A moment bootstrap for the Hubbard model on the dimerized zigzag ladder at n = 1

Spin-½ electrons move on an infinite one-dimensional lattice with sites A and B in each cell. Each cell's bonds, with the far end's cell offset in brackets, are of three types:
  α (strong): A–B, with t = 1
  β (weak): B–A(1), with t = 0.3
  γ (second neighbours): A–A(1), B–B(1), with t = −0.5
Each site has four bonds.

  H = −Σ_bonds t T_ij + Σ_sites U d_i,

with T_ij = Σ_σ (c†_iσ c_jσ + h.c.), n_i = n_i↑ + n_i↓ and d_i = n_i↑ n_i↓. Here U = 4. There is n = 1 electron per site, and e is the ground-state energy per site. Which families of operators raise the lower bound on e most?

Bounds on e are rounded outwards (lower ones down, upper ones up). Gaps and percentages come from the rounded bounds.

For any operators O_a, the matrix ⟨O_a† O_b⟩ is positive semidefinite. The expectation values (moments) of a ground state averaged over the symmetries of H obey this. So the least energy of all symmetric moments that do, and that have the given density, is a lower bound, which a sum of squares certifies. Sites are named by position, so B1 is site B of cell 1. The equation of motion
  [c↑(A1), H] = 0.5 [c↑(A0) + c↑(A2)] − 0.3 c↑(B0) + 4 n↓(A1) c↑(A1) − c↑(B1)
suggests which O to try.

Positive density matrices on single bonds, kept throughout, give e ≥ −1.50799. At that optimum the amplitudes g = ⟨c†_i↑ c_j↑⟩ around a site have Σg² = 4 × 0.4585² ≈ 0.841, above Pauli's limit ⟨n↑⟩(1 − ⟨n↑⟩) = 0.500 × 0.500 ≈ 0.250. Operators are taken from windows: those of radius 0 to 2, counted in bonds, around the sites A0 B0 A1 B1 hold 4, 8 and 12 sites. Taking as O every c_i and c†_i in the largest window gives −0.86678. That optimum has Σg² = 3 × 0.229² + 0.103² ≈ 0.168. The site is empty, spin up, spin down or doubly occupied with probabilities 0.02775, 0.47225, 0.47225 and 0.02775, for which Cauchy–Schwarz allows 0.47225(√0.02775 + √0.02775)² ≈ 0.052, so no state has these moments. Adding b_iσ = (2n_i,−σ − 1)c_iσ gives −0.53320. With windows of radius 0, 1 and 2 this bound is −0.56188, −0.53882 and −0.53320.

Upper bounds come from trial states. Uncorrelated sites, filled at random so as to minimize just the on-site terms, have energy 0. A Hartree–Fock state in a doubled cell (local spins up to 0.42, hardly any net spin) gives e ≤ −0.34752. Matrix-product states of bond dimension 16, 40 and 100 give e ≤ −0.45216, −0.45291 and −0.45292. A gap is the distance from a lower bound to −0.45292, relative to the energy 0.45292 gained over the uncorrelated sites.

Each round now tries every remaining family and keeps the best. One-site operators fill the window of radius 1, and the others that of radius 0, which has 5 bonds. Here a pair i, j is a bond; l is two bonds from i; ñ_i = n_i − 1; S is the spin. Adjoints and all spin components are included. The 4-site ρ is the density matrix of the sites A0 B0 A1 B1. A ground state also has ⟨[H, O]⟩ = 0, which is tried for number-conserving O of low degree whose equation needs no new moments. Each entry is the rise of the rounded lower bound, in percent of the distance 0.08028 from −0.53320 to the upper bound, and 0 stands for anything under 0.05.
family | new moments at first | round 1 | round 2 | round 3 | round 4 | round 5 | round 6
{n_i, n_i², S_i, c†_i c_j} | 81 | 11.1 | 0.2 | 0.1 | 0.5 | 0.3 | 0.1
{c_i c_i, c_i c_j} | 32 | 0.3 | 0 | 0 | 0 | 0 | 0
ñ_i c_j | 91 | 10.7 | 3.0 | 1.8 | 2.4 | 2.1 | kept
S_i c_j | 97 | 61.6 | kept | kept | kept | kept | kept
c†_i c_j c_j | 97 | 9.9 | 3.5 | 2.6 | 3.8 | kept | kept
S_i S_j | 8 | 0.5 | 0 | 0 | 0 | 0 | 0
{c†_i b_j, b†_i b_j} | 98 | 8.2 | 0.2 | 0.1 | 0 | 0 | 0
S_i b_j | 97 | 37.5 | 12.6 | kept | kept | kept | kept
ñ_i c_l | 22 | 1.5 | 0.3 | 0 | 0.1 | 0.1 | 0.2
4-site ρ | 477 | 30.0 | 7.6 | 7.1 | kept | kept | kept
⟨[H, O]⟩ = 0 | 0 | 0.1 | 0.7 | 0 | 0.1 | 0.1 | 0.9
Once ñ_i c_j is in, the gain from ⟨[H, O]⟩ = 0 grows from 0.1% to 0.9%. Most of what 4-site ρ offered in round 1 is also supplied by S_i c_j.

In the ladder each row adds to those above it. The last columns are some uncertified means at one optimum. Sums and limits use their unrounded values.
added | moments | largest matrix | seconds for this solve alone | lower bound | gap | d_i | T_ij on α | T_ij on γ | S_i·S_j on β | S_i·S_j on γ | Σg² | its Cauchy–Schwarz limit
bonds only | 28 | 4 | <0.1 | −1.50799 | 233% | 0.150 | 1.834 | −1.834 | −0.525 | −0.525 | 0.841 | 0.210
c_i | 41 | 12 | <0.1 | −0.86678 | 91% | 0.028 | 0.916 | −0.916 | −0.446 | −0.708 | 0.168 | 0.052
b_i | 71 | 24 | <0.1 | −0.53320 | 18% | 0.071 | 1.150 | −0.402 | −0.542 | −0.347 | 0.108 | 0.122
S_i c_j | 168 | 34 | <0.1 | −0.48375 | 6.8% | 0.075 | 1.183 | −0.351 | 0.092 | −0.136 | 0.104 | 0.128
S_i b_j | 268 | 44 | 0.2 | −0.47364 | 4.6% | 0.076 | 1.213 | −0.306 | 0.085 | −0.134 | 0.105 | 0.129
4-site ρ | 668 | 44 | 1 | −0.46790 | 3.3% | 0.076 | 1.229 | −0.277 | 0.074 | −0.118 | 0.105 | 0.129
c†_i c_j c_j | 730 | 54 | 1 | −0.46481 | 2.6% | 0.075 | 1.229 | −0.265 | 0.071 | −0.117 | 0.104 | 0.128
ñ_i c_j | 792 | 64 | 1 | −0.46311 | 2.2% | 0.075 | 1.234 | −0.254 | 0.070 | −0.115 | 0.104 | 0.127
⟨[H, O]⟩ = 0 | 792 | 64 | 1 | −0.46241 | 2.1% | 0.074 | 1.245 | −0.238 | 0.073 | −0.115 | 0.105 | 0.126
all the others at once | 926 | 66 | 2 | −0.46181 | 2.0% | 0.074 | 1.248 | −0.236 | 0.074 | −0.111 | 0.105 | 0.127
A spin with four neighbours has Σ_j S_i·S_j ≥ −1.5. In the row 'b_i', a site holds a spin with probability 0.858, which allows −1.287, yet the sum is −1.848. The later rows respect this to 0.01.

From the bound −0.46241 after round 6, leaving out c_i costs 0.03455; b_i costs 0.02692; S_i c_j costs 0.01789; 4-site ρ costs 0.00650; S_i b_j costs 0.00583; c†_i c_j c_j costs 0.00358; ñ_i c_j costs 0.00235; ⟨[H, O]⟩ = 0 costs 0.00070.

The gap 0.00889 of the best bound splits among the terms of H by the difference of their uncertified means:
term | coefficient per site | mean in the bound | in the best trial state | part of the gap
d_i | 4 | 0.07432 | 0.07344 | −0.0035
T_ij on α bonds | −0.5 | 1.24786 | 1.30571 | −0.0289
T_ij on β bonds | −0.15 | 0.11588 | 0.11892 | −0.0005
T_ij on γ bonds | 0.5 | −0.23554 | −0.15195 | 0.0418

Result: −0.46181 ≤ e ≤ −0.45292, a gap of 2.0%. The best mean-field energy found, −0.34752, is too high by 0.10540 to 0.11429.